A ground-state bootstrap for a spin-½ chain with XIZ, XXX, YYX and ZX terms

Each site n ∈ ℤ has a spin ½, with Pauli matrices Xₙ, Yₙ, Zₙ, and

H = Σₙ [−XₙZₙ₊₂ − 0.5 XₙXₙ₊₁Xₙ₊₂ + YₙYₙ₊₁Xₙ₊₂ + 0.5 ZₙXₙ₊₁].

Without a trial state, bound ⟨XₙZₙ₊₁⟩ and the energy per site, e, in every translation-invariant ground state.

Bounds are rounded outwards (lower ones down, upper ones up). Widths and percentages come from the printed bounds.

A ground state is stationary and no local operator A can lower its energy, so ⟨[H, A]⟩ = 0 and ⟨A†[H, A]⟩ ≥ 0. Here

[H, Xₙ] = 2i(0.5YₙXₙ₊₁ − Xₙ₋₂Yₙ − Yₙ₋₁ZₙXₙ₊₁ − ZₙYₙ₊₁Xₙ₊₂),
[H, Yₙ] = 2i(0.5Zₙ₋₁Zₙ − 0.5XₙXₙ₊₁ + Xₙ₋₂Xₙ − ZₙZₙ₊₂ − 0.5Xₙ₋₂Xₙ₋₁Zₙ + Yₙ₋₂Yₙ₋₁Zₙ − 0.5Xₙ₋₁ZₙXₙ₊₁ − 0.5ZₙXₙ₊₁Xₙ₊₂),
[H, Zₙ] = 2i(−0.5Zₙ₋₁Yₙ + YₙZₙ₊₂ + 0.5Xₙ₋₂Xₙ₋₁Yₙ − Yₙ₋₂Yₙ₋₁Yₙ + 0.5Xₙ₋₁YₙXₙ₊₁ + Yₙ₋₁XₙXₙ₊₁ + XₙYₙ₊₁Xₙ₊₂ + 0.5YₙXₙ₊₁Xₙ₊₂).

A semidefinite program over locally translation-invariant density matrices on four spins gives only ⟨XₙZₙ₊₁⟩ ≥ −0.708. Each line adds one equation, or the real part of one inequality, rescaled and with its strings translated to the origin. It was picked for its gain and brevity, from up to 12 violated ones tried at that step. Its value at the previous optimum and the program's new bound follow. Any last steps that gained almost nothing are left out.
- A = X₁X₂ − Y₁Y₂: ⟨2X₁Z₂ − 2Z₁X₂ + 6X₁Z₃ − Z₁X₃ + 2X₁Z₄ + X₁X₂X₃ − 2Y₁X₂Y₃ − 4Y₁Y₂X₃⟩ ≥ 0 (was −1.41), and now ⟨XₙZₙ₊₁⟩ ≥ −0.700.

Starting afresh from ⟨XₙZₙ₊₁⟩ ≤ 0.708:
- A = Z₂ + iX₁Y₂ − iY₁X₂: ⟨6X₁Z₂ + 5Z₁X₂ − 14X₁Z₃ − 2Z₁X₃ − 5X₁X₂X₃ − 2X₁Y₂Y₃ + 2X₁Z₂Z₃ + 12Y₁Y₂X₃ − 2Z₁Z₂X₃ − 2X₁X₃X₄ + 4Y₁Y₃X₄⟩ ≤ 0 (was 4.24), and now ⟨XₙZₙ₊₁⟩ ≤ 0.707.
- A = Z₁Y₂: ⟨Z₁ + 2X₁X₃ + 2X₁Z₂X₃ + 2Y₁Y₂Z₃ − Z₁X₂X₃ − Z₁Y₂Y₃ − 2Z₁Z₂Z₄ + X₁X₂Y₃Y₄ − 2Y₁Y₂Y₃Y₄ − Z₁Z₂X₃X₄⟩ = 0 (was −2.31), and now ⟨XₙZₙ₊₁⟩ ≤ 0.703.
- A = Y₁: ⟨X₁X₂ − Z₁Z₂ − 2X₁X₃ + 2Z₁Z₃ + X₁X₂Z₃ + X₁Z₂X₃ − 2Y₁Y₂Z₃ + Z₁X₂X₃⟩ = 0 (was −0.15), and now ⟨XₙZₙ₊₁⟩ ≤ 0.700.
- A = X₁ + 2X₂ + 2iZ₁Y₂: ⟨8X₁ + 20X₁Z₂ + 17Z₁X₂ − 34X₁Z₃ − 8Z₁X₃ + 8X₁X₂X₃ + 36Y₁Y₂X₃ − 8Z₁Z₂X₃⟩ ≤ 0 (was 1.98), and now ⟨XₙZₙ₊₁⟩ ≤ 0.697.

Starting afresh from e ≤ 1.457:
- A = Y₁X₂: ⟨Z₁X₂ − 2X₁Z₃ − X₁X₂X₃ + 2Y₁Y₂X₃⟩ ≤ 0 (was 2.91), and now e ≤ 0.001.

The state may be averaged over complex conjugation and over the Pauli strings that commute with H, which settles many equations. With the remaining ones that fit the window (for single strings A within it), and the inequalities of all A on k adjacent spins, the bounds are as follows. Widths are those of e, relative to the estimate |e| ≈ 1.1327 from the trial state below.

spins | k | equations | ⟨XₙZₙ₊₁⟩ | e | width / |e| | time
3 | 1 | 1 | −0.708 to 0.708 | −2.078 to 0.001 | 184% | 0.05 s
4 | 2 | 5 | −0.632 to 0.659 | −1.455 to −0.147 | 115% | 0.09 s
5 | 3 | 22 | −0.506 to 0.542 | −1.2272 to −0.579 | 57% | 1 s
6 | 3 | 92 | −0.470 to 0.491 | −1.190 to −0.589 | 53% | 22 s

A matrix-product state of bond dimension 32 has ⟨XₙZₙ₊₁⟩ = −0.3356 and proves e ≤ −1.1327. On five spins:

conditions | ⟨XₙZₙ₊₁⟩
equations only | −0.637 to 0.637
equations, k = 1 | −0.635 to 0.637
equations, k = 2 | −0.571 to 0.612
equations, k = 3 | −0.506 to 0.542
e ≤ −1.1327 only | −0.541 to 0.498
equations, k = 3, e ≤ −1.1327 | −0.470 to 0.427

On five spins positivity alone gives e ≥ −1.2310, and commutators raise that to −1.2272, closing about 4% of its gap to −1.1327. Without a trial state, the best bounds are −0.470 ≤ ⟨XₙZₙ₊₁⟩ ≤ 0.491 and −1.190 ≤ e ≤ −0.589. They come from the first table's row for six spins. The programs' certificates are not printed.